Which of P, Q, G, T1 and T2 are needed: 8 electrons in 7 orbitals of the cation [C+]#CCO with its C3–O–H7 angle at 165°

The cation C₃H₃O⁺ (SMILES [C+]#CCO, with its heavy atoms numbered from the left), with its C3–O–H7 angle set to 165°. Bond lengths in Å: C3–O 1.32; O–H7 0.98. We keep 8 electrons in 7 atom-centred combinations of RHF/cc-pVDZ orbitals, and freeze the other 20. They are 1 = sp(C3→O), 2 = sp(O→C3), 3 = sp(O→H7), 4 = s(H7), 5 = p(O), 6 = p′(O), 7 = p(C1).

H = Σ h_pq E_pq + ½ Σ (pq|rs)(E_pq E_rs − δ_qr E_ps), where E_pq = a_p†a_q + b_p†b_q, and a and b annihilate up and down electrons. Our bounds are for this finite model, defined by these rounded integrals, with h_pq = h_qp, (pq|rs) = (qp|rs) = (rs|pq) and all others zero. Repulsion integrals under 8 were replaced by their mean field. All energies are in millihartree.
h11 = −3672, h22 = −5988, h33 = −6015, h44 = −3435, h55 = −5297, h66 = −5274, h77 = −1399, h12 = −549, h13 = −278, h14 = −105, h15 = −74, h16 = −9, h17 = −5, h23 = −98, h24 = −161, h25 = −51, h26 = −22, h34 = −433, h35 = −116, h36 = −24, h37 = −4, h45 = −73, h46 = −8, h47 = −1, h57 = 20, h67 = 35
(11|11) = 782, (11|22) = 578, (11|33) = 398, (11|44) = 253, (11|55) = 437, (11|66) = 444, (11|77) = 191, (22|22) = 1120, (22|33) = 781, (22|44) = 397, (22|55) = 778, (22|66) = 781, (22|77) = 165, (33|33) = 1053, (33|44) = 543, (33|55) = 753, (33|66) = 763, (33|77) = 148, (44|44) = 762, (44|55) = 414, (44|66) = 415, (44|77) = 125, (55|55) = 774, (55|66) = 673, (55|77) = 157, (66|66) = 740, (66|77) = 159, (77|77) = 628
(12|12) = 19, (13|13) = 12, (15|15) = 11, (16|16) = 12, (23|23) = 48, (24|24) = 19, (25|25) = 75, (26|26) = 78, (34|34) = 15, (35|35) = 98, (36|36) = 109, (45|45) = 8, (56|56) = 42
(11|12) = 30, (11|13) = −41, (11|14) = −14, (11|15) = −17, (11|23) = 20, (11|24) = 39, (11|25) = 9, (11|35) = −16, (22|13) = 14, (22|14) = −10, (22|23) = 26, (22|24) = 89, (22|25) = 17, (22|26) = 9, (22|34) = −14, (22|35) = −19, (22|45) = 14, (33|12) = −28, (33|13) = 64, (33|14) = −9, (33|15) = 11, (33|23) = −65, (33|24) = 22, (33|25) = −43, (44|13) = 31, (44|14) = −10, (44|23) = −43, (44|24) = −43, (44|25) = −17, (44|34) = 16, (44|45) = −14, (55|12) = −8, (55|13) = 29, (55|15) = 15, (55|23) = −10, (55|24) = 42, (55|25) = 31, (55|34) = −8, (55|35) = 48, (55|45) = 13, (66|13) = 27, (66|24) = 41, (66|26) = 11, (66|35) = 11, (66|36) = 9, (77|16) = −8
(12|23) = 8, (13|23) = −13, (15|25) = 8, (15|35) = 13, (16|26) = 10, (16|36) = 12, (23|25) = −11, (23|35) = −34, (24|25) = 9, (24|34) = −8, (25|35) = 34, (25|45) = 9, (26|36) = 48, (26|56) = 14, (36|46) = 8, (36|56) = 20

We want the energy E of the lowest singlet to within 0.2. In which order should the standard conditions be added, and which make others redundant? The variational 2-RDM (two-electron reduced density matrix) lower bound, or bootstrap, is a semidefinite program. Its unknowns are the one- and two-body moments (expectation values), and it minimizes ⟨H⟩ under conditions that the true state meets. The moments that it finds, the minimizer, need not be those of any state. They can be taken real, and averaged over spin rotations. They obey the sum rules ⟨N⟩ = 8, ⟨E_pq N⟩ = 8⟨E_pq⟩ and ⟨S²⟩ = 0, with ⟨b_p†a_q S₊⟩ = 0 since S₊ = Σ a_p†b_p annihilates a singlet. The usual conditions are ⟨O†O⟩ ≥ 0 for every O that removes two electrons (the P condition), adds two (Q) or moves one (G), and each splits into a singlet and a triplet block by the spin of O. We start with P alone. We leave aside doublet T2, which is by far the largest block. At each step we try several further conditions, and keep the cheapest that meets the target, or else the cheapest that gains at least nine tenths as much as the best.

For orbital 1, say, α1 = a1†a1, β1 = b1†b1, α1′ = 1 − α1, n1 = E11, m1 = 2 − n1, q1 = n1 − 1, S1 is its spin, and z1 and s1 project on zero and single occupation. A configuration lists the number of electrons in each orbital. The upper bound comes from a trial state, here the lowest singlet eigenvector, at −26093.204. Its main configurations, with their weights rounded down, are 1120220 26.2%, 1111220 21.8%, 0220220 16.6%, 0211220 16.2%, 2020220 5.5%, 2011220 3.9%. Numbers are computed in floating point unless they are called proved. Proved bounds are rounded outwards. Unproved energies and gains can be off by 1 in their last digit, as we round them so that they add up. Working uses the printed numbers, an expectation value given without working uses the unrounded moments, and a 0 may be a small number rounded.

Step 1. P alone gives −31637.962, which leaves a gap of 5544.758. We show a few of the moments, rounded, in units of 10⁻³. We mostly pick ones that differ a lot from the trial state's, or that a test below depends on.
moment | meaning | trial state | minimizer
q1 | excess electrons in sp(C3→O) | −267 | 527
q1q3 | excess electrons in sp(C3→O) times excess electrons in sp(O→H7) | −111 | 5404
q2q3 | excess electrons in sp(O→C3) times excess electrons in sp(O→H7) | 90 | 6044
E21 | an electron from sp(C3→O) to sp(O→C3) | 939 | 1781
E43 | an electron from sp(O→H7) to s(H7) | 858 | 1562
E21m1 | an electron from sp(C3→O) to sp(O→C3), times holes in sp(C3→O) | 616 | 1827
E21E43 | electrons from sp(C3→O) to sp(O→C3) and from sp(O→H7) to s(H7) | 843 | 6853
Against the trial state, the minimizer changes the terms of H that move no electrons by −2321.79. Among the others, it saves most on moving an electron from sp(C3→O) to sp(O→C3) (−1291.94), then an electron from sp(O→H7) to s(H7) (−755.40).

To find the numbered tests, we scan thousands of simple inequalities at the minimizer, and pick a few that it breaks, favouring short ones with a large estimated gain.

(1) This tests the amplitude for moving an electron from sp(C3→O) to sp(O→C3) with the Q operators u = a1†b1† and v = a1†b2†.
⟨u†u⟩ = ⟨α1′β1′⟩ = ⟨½ − ½ q1 − ½ s1⟩ = 500 − ½(527) − ½(1490) = −508.5, which is already impossible
⟨v†v⟩ = ⟨α1′β2′⟩ = ⟨¼ − ¼ q1 − ¼ q2 + ¼ q1q2 − ⅓ S1·S2⟩ = 250 − ¼(527) − ¼(1461) + ¼(−2555) − ⅓(52) ≈ −903, which is already impossible
⟨u†v⟩ = ⟨−b2†b1 + b2†b1α1⟩ = ⟨−½ E21m1⟩ = −½(1827) = −913.5
For O = u + v, ⟨O†O⟩ = −508.5 + (−903) + 2(−913.5) = −3238.5, which is impossible. The trial state gives 23.4.

(2) This tests the amplitude for moving two electrons from sp(C3→O) and sp(O→H7) to sp(O→C3) and s(H7) with the G operators u = b1†a4 and v = b2†a3.
⟨u†u⟩ = ⟨β1′α4⟩ = ⟨¼ − ¼ q1 + ¼ q4 − ¼ q1q4 + ⅓ S1·S4⟩ = 250 − ¼(527) + ¼(−38) − ¼(−395) + ⅓(−124) ≈ 166
⟨v†v⟩ = ⟨β2′α3⟩ = ⟨¼ − ¼ q2 + ¼ q3 − ¼ q2q3 + ⅓ S2·S3⟩ = 250 − ¼(1461) + ¼(1822) − ¼(6044) + ⅓(−900) ≈ −1471, which is already impossible
⟨u†v⟩ = ⟨−a4†b2†b1a3⟩ = ⟨−⅓ E21E43 − ⅙ E41E23⟩ = −⅓(6853) − ⅙(−1974) ≈ −1955
For O = u + v, ⟨O†O⟩ = 166 + (−1471) + 2(−1955) = −5215, which is impossible. The trial state gives 40.

Erdahl's T1 condition is ⟨O†O + OO†⟩ ≥ 0 for any sum O of products of three annihilators. The three-body terms cancel. T2 is like T1, but for products of a creator followed by two annihilators. Doublet or quartet limits O to that spin.
A condition's cost is its number of Lagrange multipliers: one for an equation or inequality, and r(r + 1)/2 for each spin block with r rows, which makes 3724 for P, Q and G. Its least eigenvalue is that of its matrix at the current minimizer, in the moments' units, with a row for each distinct product of operators. Its gain is the rise in the bound when we add it and solve again.
condition | cost | least eigenvalue | gain
singlet Q | 406 | −2867 | 5130.856
triplet Q | 231 | −999 | 3673.734
singlet G | 1225 | −11476 | 5521.671
triplet G | 1225 | −5760 | 5454.501
doublet T1 | 6328 | −2905 | 4389.928
quartet T1 | 630 | −999 | 3057.368
quartet T2 | 10878 | −5760 | 5189.026
We keep singlet Q, and the gap falls to 413.902.

Step 2.
moment | meaning | trial state | minimizer
m5m6 | holes in p(O) times holes in p′(O) | 0 | 4802
q2m5 | excess electrons in sp(O→C3) times holes in p(O) | 3 | 1796
S5·S6 | spin correlation of p(O) and p′(O) | 0 | 1200
E41 | an electron from sp(C3→O) to s(H7) | −62 | 84
E21m5 | an electron from sp(C3→O) to sp(O→C3), times holes in p(O) | 5 | 1255

(3) This tests the amplitude for moving an electron from sp(C3→O) to sp(O→C3) with the Q operators u = b1†b5† and v = b2†b5†.
⟨u†u⟩ = ⟨β1′β5′⟩ = ⟨¼ m5 − ¼ q1m5 + ⅓ S1·S5⟩ = ¼(190) − ¼(1123) + ⅓(−306) ≈ −335, which is already impossible
⟨v†v⟩ = ⟨β2′β5′⟩ = ⟨¼ m5 − ¼ q2m5 + ⅓ S2·S5⟩ = ¼(190) − ¼(1796) + ⅓(−407) ≈ −537, which is already impossible
⟨u†v⟩ = ⟨−b2†b1β5′⟩ = ⟨−⅙ E21m5 − ⅙ E25E51⟩ = −⅙(1255) − ⅙(1223) = −413
For O = u + v, ⟨O†O⟩ = −335 + (−537) + 2(−413) = −1698, which is impossible. The trial state gives 0.3.

(4) This tests the amplitude for moving an electron from p(O) to sp(C3→O) with the G operators u = a6†a5 and v = a6†a1.
⟨u†u⟩ = ⟨α5α6′⟩ = ⟨½ m6 − ¼ m5m6 − ⅓ S5·S6⟩ = ½(200) − ¼(4802) − ⅓(1200) = −1500.5, which is already impossible
⟨v†v⟩ = ⟨α1α6′⟩ = ⟨¼ m6 + ¼ q1m6 − ⅓ S1·S6⟩ = ¼(200) + ¼(1092) − ⅓(−249) = 406
⟨u†v⟩ = ⟨a1†a5α6′⟩ = ⟨⅙ E15m6 + ⅙ E16E65⟩ = ⅙(−987) + ⅙(−988) ≈ −329
For O = 3u + v, ⟨O†O⟩ = 9(−1500.5) + 406 + 6(−329) = −15072.5, which is impossible. The trial state gives 73.

condition | cost | least eigenvalue | gain
triplet Q | 231 | −916 | 347.870
singlet G | 1225 | −2878 | 407.940
triplet G | 1225 | −966 | 358.474
doublet T1 | 6328 | −939 | 402.937
quartet T1 | 630 | −992 | 363.412
quartet T2 | 10878 | −1436 | 405.867
We keep singlet G, and the gap falls to 5.962.

Step 3. The unit is now 10⁻⁴.
moment | meaning | trial state | minimizer
q1 | excess electrons in sp(C3→O) | −2675 | −2637
S1·S2 | spin correlation of sp(C3→O) and sp(O→C3) | −3849 | −3986
S3·S4 | spin correlation of sp(O→H7) and s(H7) | −3212 | −3342
E41 | an electron from sp(C3→O) to s(H7) | −619 | −589
E26E36 | electrons from p′(O) to sp(O→C3) and from p′(O) to sp(O→H7) | −61 | −193

(5) This tests the amplitude for moving an electron from sp(O→C3) to sp(O→H7) with the Q operators u = b1†b2† and v = b1†b3†.
⟨u†u⟩ = ⟨β1′β2′⟩ = ⟨¼ − ¼ q1 − ¼ q2 + ¼ q1q2 + ⅓ S1·S2⟩ = 2500 − ¼(−2637) − ¼(2528) + ¼(−4433) + ⅓(−3986) ≈ 90
⟨v†v⟩ = ⟨β1′β3′⟩ = ⟨¼ − ¼ q1 − ¼ q3 + ¼ q1q3 + ⅓ S1·S3⟩ = 2500 − ¼(−2637) − ¼(4670) + ¼(−1152) + ⅓(−41) ≈ 1690
⟨u†v⟩ = ⟨−b3†b2 + b3†b2β1⟩ = ⟨−⅓ E32 + ⅙ E32q1 − ⅙ E12E31⟩ = −⅓(288) + ⅙(−713) − ⅙(1265) ≈ −426
For O = 4u + v, ⟨O†O⟩ = 16(90) + 1690 + 8(−426) = −278, which is impossible. The trial state gives 60.

(6) This tests the amplitude for moving an electron from sp(C3→O) to s(H7) with the T2 operators u = b3†a3a4 and v = b3†a1a3, writing (u,v) for ⟨u†v + vu†⟩.
(u,u) = ⟨α3β3′α4 + α3′β3α4′⟩ = ⟨½ s3 + ⅔ S3·S4⟩ = ½(4465) + ⅔(−3342) = 4.5
(v,v) = ⟨α1α3β3′ + α1′α3′β3⟩ = ⟨½ s3 + ⅔ S1·S3⟩ = ½(4465) + ⅔(−41) ≈ 2205
(u,v) = ⟨−a4†a1α3 + a4†a1β3⟩ = ⟨⅙ E41 + ⅙ E41q3 + ⅓ E31E43⟩ = ⅙(−589) + ⅙(−980) + ⅓(1550) ≈ 255
For O = 8u − v, (O,O) = 64(4.5) + 2205 − 16(255) = −1587, which is impossible. The trial state gives 176.

condition | cost | least eigenvalue | gain
triplet Q | 231 | −21 | 2.828
triplet G | 1225 | −38 | 3.583
doublet T1 | 6328 | −52 | 5.279
quartet T1 | 630 | −22 | 2.975
quartet T2 | 10878 | −46 | 5.740
We keep doublet T1, and the gap falls to 0.683.

Step 4. The unit is now 10⁻⁵.
moment | meaning | trial state | minimizer
z6 | p′(O) empty | 53 | 85
S1·S3 | spin correlation of sp(C3→O) and sp(O→H7) | −458 | −362
S2·S3 | spin correlation of sp(O→C3) and sp(O→H7) | −48 | −119
S6·S7 | spin correlation of p′(O) and p(C1) | −1081 | −1117
E32 | an electron from sp(O→C3) to sp(O→H7) | 3285 | 3327
Against the trial state, the minimizer changes the terms of H that move no electrons by +0.48. Among the others, it saves most on moving an electron from sp(O→C3) to sp(O→H7) (−0.23), then a pair from p(O) to sp(O→H7) (−0.20), then a pair from p(O) to sp(O→C3) (−0.19).

(7) This tests a diagonal element of G on p′(O) and p(C1), with u = b6†a7.
⟨u†u⟩ = ⟨β6′α7⟩ = ⟨¼ m6n7 + ⅓ S6·S7⟩ = ¼(1453) + ⅓(−1117) ≈ −9.1, which is impossible. The trial state gives 2.3.

(8) This tests a diagonal element of T2 on p′(O) and p(C1), with u = b6†a6a7.
(u,u) = ⟨α6β6′α7 + α6′β6α7′⟩ = ⟨½ m6 − z6 + ⅔ S6·S7⟩ = ½(1632) − 85 + ⅔(−1117) ≈ −13.7, which is impossible. The trial state gives 4.5.

condition | cost | least eigenvalue | gain
triplet Q | 231 | −20 | 0.081
triplet G | 1225 | −35 | 0.196
quartet T1 | 630 | −20 | 0.151
quartet T2 | 10878 | −58 | 0.512
We keep quartet T2, and the gap falls to 0.171.

That meets the target. Have later blocks made earlier ones redundant? We try without each, as long as one of P, Q and G stays whole to keep the moments bounded.
without | cost saved | gap
singlet Q | 406 | 0.765
singlet G | 1225 | 7.699
doublet T1 | 6328 | 0.222
quartet T2 | 10878 | 0.683
The target needs each of these.

T2′ extends T2 by letting each of its two squares add its own single annihilators, on any of the same orbitals, to O.
We are left with singlet P, triplet P, singlet Q, singlet G, doublet T1 and quartet T2, which cost 19474 and leave 0.171. For comparison, P, Q and G leave 1.462, and all nine blocks leave 0.156. Adding all of T2′ to those, at a cost of 74781, would leave 0.012.

For the conditions that we kept, the Lagrange multipliers write H as a constant plus terms with nonnegative expectation values (a sum-of-squares certificate, too long to print). Rounding them and the trial state, checking in exact arithmetic and rounding the result outwards proves −26093.375 ≤ E ≤ −26093.203.
Evaluating the certificate in the trial state shows where the remaining gap is, rounded so as to add up: 0.006 in singlet P, 0.002 in triplet P, 0.008 in singlet Q, 0.089 in singlet G, 0.020 in doublet T1 and 0.046 in quartet T2.